Rydberg blockade on a 12-site patch of the maple-leaf lattice, at detuning Δ = 4

12 atoms sit on a triangular grid of spacing 1 (dots are empty):
   1   2   .
 3   4   5
   .   6   7
 8   9  10
  11  12   .
A radius of 1.3 blockades 21 pairs: 1–2, 1–3, 1–4, 2–4, 2–5, 3–4, 4–5, 4–6, 5–6, 5–7, 6–7, 6–9, 6–10, 7–10, 8–9, 8–11, 9–10, 9–11, 9–12, 10–12, 11–12. No such pair may be doubly excited. In units of half the Rabi frequency, H = −Σ σˣᵢ − Δk on the allowed configurations, where k counts excited atoms and Δ = 4. Bound the lowest energy E₀.

Bounds, including those on Hψ/ψ, ⟨k⟩ and the cliques' levels, are rounded outwards (lower ones down, upper ones up) unless marked ≈. Widths come from the printed bounds.

Keeping the blockade only inside the cliques {1,3}, {2,4,5}, {6,7,10}, {8,9,11}, {12} enlarges the space, which can only lower the energy. Each clique is then a superatom whose drive grows as √size, with lowest level −(4 + √(16 + 4×3))/2 > −4.646, −(4 + √(16 + 4×2))/2 > −4.45 and −(4 + √(16 + 4×1))/2 > −4.237, so E₀ ≥ −3×4.646 − 4.45 − 4.237 = −22.625.

Off-diagonal elements are ≤ 0, so E₀ ≥ min Hψ/ψ for any ψ > 0 (Barta). The N(k) configurations with k excitations leave at most F(k) atoms free to be excited. Take ψ = 1.88ᵏ. Then Hψ/ψ (last column) is lowest for an excited set that leaves the most free:
k | N | such a set | its free atoms | F | −k/1.88 − 4k − 1.88F ≥
0 | 1 | {} | {1…12} | 12 | −22.56
1 | 12 | {3} | {2,5…12} | 9 | −21.46
2 | 45 | {2,3} | {6…12} | 7 | −22.23
3 | 59 | {2,3,7} | {8,9,11,12} | 4 | −21.12
4 | 23 | {2,3,8,12} | {6,7} | 2 | −21.89
5 | 2 | {2,3,6,8,12} | {} | 0 | −22.66
So this ψ gives E₀ ≥ −22.66. From above, ψ = 8.5ᵏ weights the rows by N×72.25ᵏ, mostly k = 4 (13.7%) and k = 5 (85.8%). The unrounded weights give ⟨k⟩ ≥ 4.853, so E₀ ≤ −(4 + 2/8.5)⟨k⟩ ≤ −20.55.

Now let ψ be any function of k. Barta gives E₀ ≥ −22.27 if every ratio r(k) = ψ(k+1)/ψ(k) has F(k)r(k) ≤ 22.27 − 4k − k/r(k−1). Rounding each down:
  r(0) = 22.27/12 → 1.855
  r(1) = (22.27 − 4 − 1/1.855)/9 → 1.97
  r(2) = (22.27 − 8 − 2/1.97)/7 → 1.893
  r(3) = (22.27 − 12 − 3/1.893)/4 → 2.171
  r(4) = (22.27 − 16 − 4/2.171)/2 → 2.213
and finally 22.27 − 20 − 5/2.213 ≈ 0.011 ≥ 0. This is a tridiagonal eigenproblem with squared off-diagonals (k+1)F(k) = 12, 18, 21, 16, 10. Rayleigh's upper bound replaces F(k) by its mean (k+1)N(k+1)/N(k), giving 12, 2²×45/12 ≈ 15.0, 3²×59/45 ≈ 11.8, 4²×23/59 ≈ 6.24, 5²×2/23 ≈ 2.17.

Or each excited atom brings its own factor:
atoms | neighbours | factor | true occupation ≈
3, 8 | 3: {1,4} | 3.47 | 0.95
1, 11 | 1: {2,3,4} | 0.71 | 0.0002
2, 12 | 2: {1,4,5} | 3.47 | 0.95
7 | 7: {5,6,10} | 2.22 | 0.45
5, 10 | 5: {2,4,6,7} | 0.71 | 0.0002
4, 9 | 4: {1,2,3,5,6} | 0.22 | 0.0001
6 | 6: {4,5,7,9,10} | 2.22 | 0.45
Of the 142 configurations, none is worse than the first of these three:
  {1,5,10,11} excited, none free: −16 − 4/0.71 ≥ −21.634
  {2,3,7,8,12} excited, none free: −20 − 4/3.47 − 1/2.22 ≥ −21.604
  {2,3,6,8,12} excited, none free: −20 − 4/3.47 − 1/2.22 ≥ −21.604
So E₀ ≥ −21.634, against −22.66 with one factor.

Barta's and Rayleigh's bounds, each optimized separately, with parameters counted after symmetry and widths relative to the 1.39791 that driving provably gains below −20:
  ψ(k), from the two tridiagonal eigenvalues (5 parameters): [−22.2630, −20.5790], 120%
  a factor per excited atom (7 parameters): [−21.6038, −21.3977], 15%
  × a function of k (11 parameters): [−21.4285, −21.3978], 2.2%
  × a factor per free atom (17 parameters): [−21.3992, −21.3979], 0.093%
  × pair factors at distance 2 in the blockade graph (24 parameters): [−21.39831, −21.39791], 0.029%
  eigenvector (all 142 configurations): [−21.39792, −21.39791]

With 24 parameters, the ψ found by minimizing ⟨H⟩ has min Hψ/ψ ≈ −23.44, while Barta's best ψ has ⟨H⟩ ≈ −21.397871.

Eigenvectors also give E₀ ≥ −20.229 at Δ = 3.75 and −22.575 at 4.25. By concavity in Δ, the ground state's ⟨k⟩ lies between 4(21.39791 − 20.229) = 4.67564 and 4(22.575 − 21.39791) = 4.70836. So a measurement finds one of the 2 maximum independent sets with probability ≥ ⟨k⟩ − 4 ≥ 0.67564 (numerically 0.73).